A moment bootstrap for the ionic t–V model on the diamond chain with flux π at n = 1/3

Spinless fermions move on an infinite one-dimensional lattice with sites A, B and C in each cell. Each cell's bonds, with the far end's cell offset in brackets, are A–B, A–C, B–A(1), with t = 1; C–A(1), with t = −1. Coordination numbers are 4 for A, and 2 for B and C.

  H = Σ_bonds [−t T_ij + V n_i n_j] + Σ_sites ε n_i,

with T_ij = c†_i c_j + h.c. and n_i = c†_i c_i. Here V = 1; ε = 2 on A; ε = −2 on B and C. There are n = 1/3 fermions per site, or 1 per cell, and e is the ground-state energy per site. Which families of operators raise the lower bound on e most?

Bounds on e are rounded outwards (lower ones down, upper ones up). Gaps and percentages come from the rounded bounds.

For any operators O_a, the matrix ⟨O_a† O_b⟩ is positive semidefinite. The expectation values (moments) of a ground state averaged over the symmetries of H obey this. So the least energy of all symmetric moments that do, and that have the given density, is a lower bound, which a sum of squares certifies. Symmetries may change signs of c, so within a type a hopping on a bond of opposite t counts with a minus sign. Sites are named by position, so B1 is site B of cell 1. The equations of motion
  [c(A1), H] = −[c(B0) + c(B1) + c(C1)] + c(C0) + 2 c(A1) + [n(B0) + n(C0) + n(B1) + n(C1)] c(A1),
  [c(B0), H] = −[c(A0) + c(A1)] − 2 c(B0) + [n(A0) + n(A1)] c(B0)
suggest which O to try.

Positive density matrices on single bonds, kept throughout, give e ≥ −1.154701. At that optimum the amplitudes g = ⟨c†_i c_j⟩ around site A have Σg² = 4 × 0.2887² ≈ 0.333, above Pauli's limit ⟨n⟩(1 − ⟨n⟩) = 0.2113 × 0.7887 ≈ 0.167. Operators are taken from windows: those of radius 0 to 13, counted in bonds, around the sites A0 B0 C0 A1 B1 C1 A2 B2 hold 8, 12, 15, 18, …, 45 and 48 sites. Taking as O every c_i and c†_i in the largest window gives −0.942810.

Upper bounds come from trial states. Uncorrelated sites, filled at random so as to minimize just the on-site terms, have energy −2/3. A Hartree–Fock state with about equal densities on equivalent sites gives e ≤ −0.904789. A matrix-product state of bond dimension 14 gives e ≤ −0.907253. A gap is the distance from a lower bound to −0.907253, relative to the energy −2/3 + 0.907253 ≈ 0.240586 gained over the uncorrelated sites.

Each round now tries every remaining family and keeps the best. One-site operators fill the window of radius 7, and the others that of radius 6, which has 34 bonds. Here a pair i, j is a bond; a triple i, j, k is any three connected sites; l is two bonds from i; ñ_i = n_i − ½. Adjoints are included. The 7-site ρ is the density matrix of the sites A0 B0 C0 A1 B1 C1 A2. A ground state also has ⟨[H, O]⟩ = 0, which is tried for number-conserving O of low degree whose equation needs no new moments. Trials above a size limit were skipped. Each entry is the rise of the rounded lower bound, in percent of the distance 0.035557 from −0.942810 to the upper bound, and 0 stands for anything under 0.05.
family | new moments at first | round 1 | round 2
{n_i, c†_i c_j} | 183 | 0 | 2.5
c_i c_j | 49 | 0 | 0
ñ_i c_j | 283 | 91.3 | 0
c†_i c_j c_k | 1483 | 0 | not tried
ñ_i ñ_j c_k | 1513 | 21.9 | not tried
c_i c_j c_k | 171 | 0 | 0
ñ_i c_l | 488 | 0 | 2.8
7-site ρ | 489 | 96.9 | kept
⟨[H, O]⟩ = 0 | 0 | no equations | 0.7
Once 7-site ρ is in, the gain from ñ_i c_l grows from 0% to 2.8%. Once 7-site ρ is in, the gain from {n_i, c†_i c_j} grows from 0% to 2.5%. Most of what ñ_i c_j offered in round 1 is also supplied by 7-site ρ.

In the ladder each row adds to those above it. The last columns are some uncertified means at one optimum. Sums and limits use their unrounded values.
added | moments | largest matrix | seconds for this solve alone | lower bound | gap | n_i on A | n_i on B and C | T_ij | n_i n_j | Σg² | Pauli's limit
bonds only | 4 | 2 | <0.1 | −1.154701 | 103% | 0.211 | 0.394 | 0.577 | 0.000 | 0.333 | 0.167
c_i | 49 | 48 | <0.1 | −0.942810 | 15% | 0.146 | 0.427 | 0.354 | 0.000 | 0.125 | 0.125
7-site ρ | 538 | 48 | 1 | −0.908345 | 0.45% | 0.120 | 0.440 | 0.322 | 0.021 | 0.104 | 0.106
ñ_i c_l | 990 | 146 | 5 | −0.907350 | 0.040% | 0.120 | 0.440 | 0.323 | 0.022 | 0.104 | 0.105

From the bound −0.907350 after round 2, leaving out 7-site ρ costs 0.035460; ñ_i c_l costs 0.000995; c_i costs 0.000470.

Result: −0.907350 ≤ e ≤ −0.907253, a gap of 0.040%. The best mean-field energy found, −0.904789, is too high by 0.002464 to 0.002561.